An electron in a hexagonal nanocrystal with 13 facets

In nm, the crystal is cut out by z ≥ −3, x + z ≤ 6 and x + 2z ≤ 8, with their images under rotations by 60° about z. Bound the lowest eigenvalue λ of the continuum −∇² with hard walls, and the confinement energy 38.1λ/m meV for an effective mass of m = 0.2 electron masses.

Bounds are rounded outwards (lower ones down, upper ones up). Gaps, percentages and energies in meV come from the printed bounds.

facet | copies | corners | area | distance from (0, 0, 1/2) | copies×area/distance
z = −3 | 1 | (−9, −3√3, −3), (0, −6√3, −3), (9, −3√3, −3), (9, 3√3, −3), (0, 6√3, −3), (−9, 3√3, −3) | 162√3 | 7/2 | 324√3/7
x + z = 6 | 6 | (9, −3√3, −3), (9, 3√3, −3), (4, 4√3/3, 2), (4, −4√3/3, 2) | 65√6/3 | 11√2/4 | 520√3/11
x + 2z = 8 | 6 | (4, −4√3/3, 2), (4, 4√3/3, 2), (0, 0, 4) | 8√15/3 | 7√5/5 | 80√3/7

The volume is 189√3 + 715√3/3 + 112√3/3 = 1394√3/3, and a ball of that volume has a lower level (Faber–Krahn), so λ ≥ 0.2964. A trial state that is constant on scaled copies of the surface gives λ ≤ π²Σ(area/distance)/(3×volume) ≈ π²×181.843/(3×804.826), at most 0.7434.

The section at height z has the area S = 72√3 − 24√3 z + 2√3 z² for −3 ≤ z ≤ 2 and 128√3 − 64√3 z + 8√3 z² for 2 ≤ z ≤ 4. By Faber–Krahn in the plane it costs at least V = (2.4048255…)²π/S, so the lowest level of −f″ + Vf is a lower bound. With each slab's least V, integrate −f″ + Vf = 0.389f downwards from f(4) = 0:

down to z | largest S | V ≥ | −f′/f
3.6 | 2.217 | 8.19 | 3.46
3.2 | 8.868 | 2.04 | 1.79
2.8 | 19.95 | 0.910 | 1.17
2.4 | 35.47 | 0.512 | 0.834
2 | 55.43 | 0.327 | 0.606
1.6 | 67.07 | 0.270 | 0.449
1.2 | 79.81 | 0.227 | 0.325
0.8 | 93.67 | 0.193 | 0.217
0.4 | 108.6 | 0.167 | 0.117
0 | 124.7 | 0.145 | 0.017
−0.4 | 141.9 | 0.128 | −0.088
−0.8 | 160.2 | 0.113 | −0.208
−1.2 | 179.6 | 0.101 | −0.355
−1.6 | 200.09 | 0.0908 | −0.556
−2 | 221.7 | 0.0819 | −0.880
−2.4 | 244.4 | 0.0743 | −1.57
−2.8 | 268.3 | 0.0677 | −4.71
−3 | 280.6 | 0.0647 | −87

With no node, λ ≥ 0.389. Among states even under x → −x and y → −y, Liu's Crouzeix–Raviart bound (10432 faces) puts the first two levels above 0.424 and 0.836. Given the second, Lehmann–Goerisch turns each Ritz upper bound into a lower one, here with polynomials on 60 tetrahedra:

degree | functions | lower | upper | gap/upper | time
2 | 69 | 0.459 | 0.490 | 6.3% | 20 ms
3 | 243 | 0.4748 | 0.4766 | 0.38% | 50 ms
4 | 590 | 0.47564 | 0.47596 | 0.067% | 90 ms
6 | 2043 | 0.475814 | 0.475880 | 0.014% | 0.5 s

With 0.475814 ≤ λ ≤ 0.475880, the energy is 90.642 to 90.656 meV, of which Faber–Krahn proves 62% and the slices 82%. The lowest level that is odd under x → −x lies in [0.75207, 0.75282], by the same method, so it is 52.61 to 52.77 meV higher.